Casimir bounds for Fe₆Mn₃ as an elongated square pyramid

Sites 1, 2, 3 are Mn²⁺ (s = 5/2); sites 4…9 are Fe³⁺ (s = 5/2). H = Σ J Sᵢ·Sⱼ over 16 bonds (model values, cm⁻¹):
J = 20 on 4–8, 4–9, 5–6, 5–8, 6–7, 7–8
J = 6 on 1–2, 2–3
J = 4 on 1–4, 1–5, 1–9, 2–6, 2–9, 3–4, 3–7, 3–9
Bound E₀, the lowest of its 1.0×10⁷ energies, by splitting H into solvable pieces.

Bounds are rounded outwards (lower ones down, upper ones up). Gaps, the slack and its shares come from the printed numbers.

If H is a sum of pieces, E₀ is at least the sum of their lowest eigenvalues. S(A) sums the spins on the sites A, so S(A)² = Σ s(s+1) + 2Σ Sᵢ·Sⱼ. Two such spins of sizes a and b, coupled to c (written a ⊗ b → c), have S(A)·S(B) = [c(c+1) − a(a+1) − b(b+1)]/2. Images are under (1 3)(5 7).

Minimizing each bond, E₀ ≥ −2×6×(5/2)×(5/2 + 1) − 8×4×(5/2)×(5/2 + 1) − 6×20×(5/2)×(5/2 + 1) = −1435. That would need S₁·S(2,4,5,9) = −4×8.75 = −35, below its minimum −27.5.

A star is a site with some of its neighbours. A linear program shares the couplings among stars:
  4 S₄·S(1,3,8,9) ≥ −4×(5/2)×(10 + 1) = −110
  4 S₉·S(1,2,3,4) ≥ −4×(5/2)×(10 + 1) = −110
  4 S₅·S(1,6,8) ≥ −4×(5/2)×(15/2 + 1) = −85; likewise S₇·S(3,6,8)
  4 S₆·S(2,5,7) ≥ −4×(5/2)×(15/2 + 1) = −85
  16 S₈·S(4,5,7) ≥ −16×(5/2)×(15/2 + 1) = −340
  6 S₂·S(1,3) ≥ −6×(5/2)×(5 + 1) = −90
  12 S₆·S(5,7) ≥ −12×(5/2)×(5 + 1) = −180
  12 S₄·S₉ ≥ −12×(5/2)×(5/2 + 1) = −105
Pairs in several pieces get their full J: 16 + 4 = 20 on 4–8, 5–8; 12 + 2×4 = 20 on 4–9, 5–6 (and pairs equivalent by symmetry). So E₀ ≥ −110 − 110 − 2×85 − 85 − 340 − 90 − 180 − 105 = −1190. No weights do better: ⟨Sᵢ·Sⱼ⟩ = −7.5 on 1–2, 2–3, 5–6, 5–8, 6–7, 7–8; −6.25 on 1–4, 1–5, 1–9, 2–6, 2–9, 3–4, 3–7, 3–9, 4–8; −8.75 on 4–9 obeys all such inequalities at this energy. But it makes S(1,4,9)² = 26.25 + 2×(−2×6.25 − 8.75) = −16.25, below its minimum 0.75.

Adding triangles:
  4 S₂·S(1,3,6,9) ≥ −4×(5/2)×(10 + 1) = −110
  4 S₅·S(1,6,8) ≥ −4×(5/2)×(15/2 + 1) = −85; likewise S₇·S(3,6,8)
  16 S₈·S(4,5,7) ≥ −16×(5/2)×(15/2 + 1) = −340
  2 S(1,4,9)² ≥ 2×(1/2)×(3/2) = 1.5; likewise S(3,4,9)²
  2 S₂·S(1,3) ≥ −2×(5/2)×(5 + 1) = −30
  4 S₄·S(8,9) ≥ −4×(5/2)×(5 + 1) = −60
  16 S₆·S(5,7) ≥ −16×(5/2)×(5 + 1) = −240
  8 S₄·S₉ ≥ −8×(5/2)×(5/2 + 1) = −70
Pairs in several pieces get their full J: 4 + 2 = 6 on 1–2; 16 + 4 = 20 on 4–8, 5–6, 5–8; 8 + 3×4 = 20 on 4–9 (and pairs equivalent by symmetry). Subtract the squares' s(s+1) terms, 12×8.75 = 105. So E₀ ≥ −110 − 2×85 − 340 + 2×1.5 − 30 − 60 − 240 − 70 − 105 = −1122. Bicliques such as S(1,3)·S(2,4,9) gain nothing.

S(A)², S(B)² and S(A)·S(B) commute, so mixed pieces are solvable too, bonded or not:
  2 S(1,3)·S(4,9) + 6 S(4,9)² is least at 5 ⊗ 1 → 4: 2×(−6) + 6×2 = 0
  4 S₂·S(1,3,9) + 0.5 S(1,3,9)² is least at 5/2 ⊗ 15/2 → 5: 4×(−21.25) + 0.5×63.75 = −53.125
  4 S₅·S(1,6,8) ≥ −4×(5/2)×(15/2 + 1) = −85; likewise S₇·S(3,6,8)
  4 S₆·S(2,5,7) ≥ −4×(5/2)×(15/2 + 1) = −85
  16 S₈·S(4,5,7) ≥ −16×(5/2)×(15/2 + 1) = −340
  2 S₂·S(1,3) − 0.5 S(1,3)² is least at 5/2 ⊗ 5 → 5/2: 2×(−15) − 0.5×30 = −45
  2 S₄·S(1,9) + 0.5 S(1,9)² is least at 5/2 ⊗ 5 → 5/2: 2×(−15) + 0.5×30 = −15 [2 images]
  4 S₄·S(8,9) ≥ −4×(5/2)×(5 + 1) = −60
  12 S₆·S(5,7) ≥ −12×(5/2)×(5 + 1) = −180
Pairs in several pieces get their full J: 4 + 2 = 6 on 1–2; 1 − 1 = 0 on 1–3; 2×2 = 4 on 1–4; 2 + 2×1 = 4 on 1–9; 16 + 4 = 20 on 4–8, 5–8; 12 + 4 + 2×2 = 20 on 4–9; 12 + 2×4 = 20 on 5–6 (and pairs equivalent by symmetry). Subtract the squares' s(s+1) terms, 14.5×8.75 = 126.875. So E₀ ≥ −53.125 − 2×85 − 85 − 340 − 45 − 2×15 − 60 − 180 − 126.875 = −1090.

Any state's mean energy bounds E₀ from above. A collinear state with 2, 4, 5, 7 down frustrates 1–9, 3–9 and gives −6×125 − 2×37.5 − 6×25 + 2×25 = −925. In a coupled state Sᵢ acts as gᵢS(A) (projection theorem), with g = 1 at first. Joining A to B adds the energy K times the product S(A)·S(B), where K = Σ J gᵢgⱼ over the bonds between them:
  Align S(1,3) to 5: g = 1/2.
  Align S(5,7) to 5: g = 1/2.
  Align S(6,8) to 5: g = 1/2.
  S(1,3) with S₂, 5 ⊗ 5/2 → 5/2: product (8.75 − 30 − 8.75)/2 = −15, K = 2×6×(1/2) = 6, energy −90; g scales by (30 − 15)/8.75 = 12/7 and −5/7.
  S(1,2,3) with S(6,8), 5/2 ⊗ 5 → 15/2: product (63.75 − 8.75 − 30)/2 = 12.5, K = 4×(−5/7)×(1/2) = −10/7, energy −125/7; g scales by (8.75 + 12.5)/63.75 = 1/3 and 2/3.
  S(1,2,3,6,8) with S(5,7), 15/2 ⊗ 5 → 5/2: product (8.75 − 63.75 − 30)/2 = −42.5, K = 2×4×(2/7)×(1/2) + 4×20×(1/3)×(1/2) = 304/21, energy −12920/21; g scales by (63.75 − 42.5)/8.75 = 17/7 and −10/7.
  S(1,2,3,5,6,7,8) with S₉, 5/2 ⊗ 5/2 → 5: product (30 − 8.75 − 8.75)/2 = 6.25, K = 2×4×(34/49) + 4×(−85/147) = 68/21, energy 425/21; g scales by 1/2 and 1/2.
  S(1,2,3,5…9) with S₄, 5 ⊗ 5/2 → 5/2: product (8.75 − 30 − 8.75)/2 = −15, K = 2×4×(17/49) + 20×(17/42) + 20×(1/2) = 3068/147, energy −15340/49.
So E₀ ≤ −90 − 125/7 − 12920/21 + 425/21 − 15340/49 = −49780/49, with S = 5/2.

method | certified E₀ | relative gap to −1043.8
16 bonds | ≥ −1435.0 | 37%
+ 71 stars | ≥ −1190.0 | 14%
+ 4 triangles | ≥ −1122.0 | 7.5%
+ 12 bicliques | ≥ −1122.0 | 7.5%
11 pieces as above | ≥ −1090.0 | 4.4%
SDP, ⟨O†O⟩ ≥ 0 for O linear in the spins (24 moments, <0.1 s) | ≥ −1295.1 | 24%
SDP, O quadratic (402 moments, 0.3 s) | ≥ −1045.4 | 0.15%
collinear | ≤ −925.0 | 11%
coupled | ≤ −1015.9 | 2.7%
matrix-product state (80 multiplets kept, S = 5/2, 2 s) | ≤ −1043.8 | 0

Uncertified ⟨Sᵢ·Sⱼ⟩, averaged over images, in the matrix-product state (coupled state in brackets): −7.15 (−7.50) on 1–2, −5.86 (−5.20) on 1–4, −6.18 (−6.07) on 1–5, 5.83 (4.34) on 1–9, −5.95 (−4.46) on 2–6, −6.30 (−3.61) on 2–9, −6.65 (−6.07) on 4–8, −7.70 (−7.50) on 4–9, −7.28 (−7.08) on 5–6, −7.03 (−7.08) on 5–8. The last split's slack, −1043.8 + 1090 = 46.2, divides among its pieces by how far their means in that state (from unrounded correlations) exceed their minima:
piece | mean | minimum | share with images
2 S(1,3)·S(4,9) + 6 S(4,9)² | 12.5 | 0 | 27%
16 S₈·S(4,5,7) | −331.3 | −340 | 19%
4 S₅·S(1,6,8) | −82.0 | −85 | 13%
12 S₆·S(5,7) | −174.7 | −180 | 11%
2 S₄·S(1,9) + 0.5 S(1,9)² | −12.5 | −15 | 11%
4 S₆·S(2,5,7) | −82.0 | −85 | 6%
4 S₄·S(8,9) | −57.4 | −60 | 6%
4 S₂·S(1,3,9) + 0.5 S(1,3,9)² | −51.4 | −53.125 | 4%
2 S₂·S(1,3) − 0.5 S(1,3)² | −43.6 | −45 | 3%